Lower bounds from spin-reflection positivity for a C₁₀H₁₀ non-Kekulé diradical with one hexagon in the Pariser–Parr–Pople model

The molecule is C₁₀H₁₀, with the SMILES [CH2]c1ccc(C=C)c([CH2])c1. Its 10 carbons, numbered in that order, have one π orbital each, and the 10 bonds are 1–2–…–7, 8–9, 2–10, 5–8 and 8–10. The Hamiltonian is H = −t Σ hᵢⱼ + U Σ nᵢ↑nᵢ↓ + Σ Vᵢⱼ(nᵢ − 1)(nⱼ − 1), where hᵢⱼ = Σσ (c†ᵢσ cⱼσ + h.c.) hops along a bond. Here t = 2.4 eV and U = 11.13 eV. The geometry is idealized as flat, with bonds of 1.4 Å, regular rings, radial bonds from the rings and 120° angles in the chains; 8–5–6–7 is trans. The last sum has each pair of atoms once. At r Å apart, Vᵢⱼ is the Mataga–Nishimoto form U/(1 + Ur/14.4) rounded to 0.01 eV, which at the shortest distances gives 5.35 eV at 1.40 Å, 3.87 eV at 2.425 Å and 3.52 eV at 2.80 Å.

E(M) is the lowest energy of this finite lattice model with 10 π electrons and Sᶻ = M, that is, with total spin at least M. We certify these energies and the spin gap.

Bounds are rounded outwards (lower ones down, upper ones up), unless marked ≈. Differences and percentages come from the printed numbers, and errors marked < are rounded up.

Atoms 1, 3, 5, 7, 9 and 10 form one sublattice, against four in the other, and we start from half the difference, M = 1. Exchange particles and holes for the down spins, with a sign on one sublattice. A state becomes a 210×210 matrix W, indexed by the occupations a of six up electrons and b of six down holes. H acts as L(W) = TW + WT + D∘W, where T is the spinless hopping, ∘ multiplies entries, and D(a, b) = ½Σᵢⱼ Vᵢⱼ(aᵢ − bᵢ)(aⱼ − bⱼ) with Vᵢᵢ = 11.13 eV. Moving one electron from atom 1 to 2 costs D = 11.13 − 5.35 = 5.78 eV. The matrix V has no eigenvalue below 4.50 eV, so the cross term −a·Vb is minus a Gram matrix.

Replacing a Hermitian W by |W| can't raise that term and changes no other, so some lowest state has W₀ ⪰ 0 (Lieb). If W ≻ 0 and L(W) ⪰ eW, then E(1) tr(W₀W) = tr(W₀L(W)) ≥ e tr(W₀W). This matrix form of Barta's bound needs only 210×210 factorizations for 44,100 amplitudes. The Hückel levels are ±5.441, ±3.848, ±3.000, ±2.046 and 0 (twice) eV. W = 1 has L(W) = 2T, so the lowest six give e ≈ 2×(−14.335) = −28.670 eV. The best determinant found gives −15.87876 eV and a converged Lanczos vector −17.50692 eV. Errors below are measured from the latter, as shares of the correlation energy between the two, 1.62816 eV.

The matrix exp(−βT) is a projected spin-density-wave state, and multiplying its entries by exp(−gD), a Jastrow factor, keeps it positive (β and g are in 1/eV). With tr W² = 1 and δ = 10⁻⁷ added to the diagonal, the largest e and the Rayleigh quotient bracket E(1) (a dash is below −100):

β | g = 0 | g = 0.02 | g = 0.05 | g = 0.07 | g = 0.1
0.15 | [−20.9, −12.6] | [−21.4, −11.8] | [−22.2, −10.6] | [−22.7, −9.8] | [−23.4, −8.6]
0.3 | [−65, −15.7] | [−25.1, −15.6] | [−19.3, −15.1] | [−19.8, −14.6] | [−20.6, −13.5]
0.4 | [–, −15.9] | [−53, −16.2] | [−19.1, −16.2] | [−18.9, −15.9] | [−19.7, −15.1]
0.7 | [–, −15.3] | [–, −16.2] | [−34, −16.97] | [−23.3, −17.13] | [−21.1, −16.88]
1.5 | [–, −14.6] | [–, −15.6] | [−61, −16.71] | [−48, −17.08] | [−38, −17.15]
3 | [–, −14.4] | [–, −15.5] | [–, −16.61] | [–, −17.00] | [–, −17.10]

The best lower bound here, at β = 0.4 and g = 0.07, errs by 86%, and the best upper bound, at β = 1.5 and g = 0.1, by 22%. The latter state's own lower bound is worse than that of W = 1. Lanczos vectors grown from W = 1 needn't be positive, so δ is tuned for their lower bounds.

steps | least eigenvalue of W | δ | E(1) ≥ | error | E(1) ≤ | error
4 | −0.04 | 0.1 | −21.23 | 229% | −14.629 | 177%
8 | −0.01 | 0.1 | −20.20 | 165% | −17.131 | 23%
12 | −0.002 | 0.03 | −21.34 | 235% | −17.482 | 1.5%
16 | −5×10⁻⁴ | 0.003 | −19.18 | 103% | −17.5052 | 0.11%
24 | −3×10⁻⁵ | 3×10⁻⁴ | −17.74 | 14% | −17.50690 | 0.0012%
32 | 2×10⁻⁵ | 10⁻⁵ | −17.5123 | 0.33% | −17.50692 | <0.0007%

After 85 Lanczos steps, W's eigenvalues begin 0.893, 0.235, 0.171, 0.158 and 0.138. With δ = 10⁻⁹ it proves −17.50693 ≤ E(1) ≤ −17.50692 eV, in 0.4 s. Other sectors go the same way.

M | size of W | free electrons | E(M) ≥ | E(M) ≤ | E(M) − E(M − 1)
0 | 252 | −28.670 | −17.5070 | −17.5069 | –
1 | 210 | −28.670 | −17.5070 | −17.5069 | [−0.0001, 0.0001]
2 | 120 | −24.578 | −14.8936 | −14.8935 | [2.6133, 2.6135]
3 | 45 | −18.578 | −11.3126 | −11.3125 | [3.5809, 3.5811]
4 | 10 | −10.882 | −6.3238 | −6.3237 | [4.9887, 4.9889]
5 | 1 | 0.000 | 0.0000 | 0.0000 | [6.3237, 6.3238]

So E(1) belongs to a triplet, no state lies more than 0.0001 eV below it, and the lowest state of higher spin is 2.6133 to 2.6135 eV above it, against 4.092 eV for free electrons.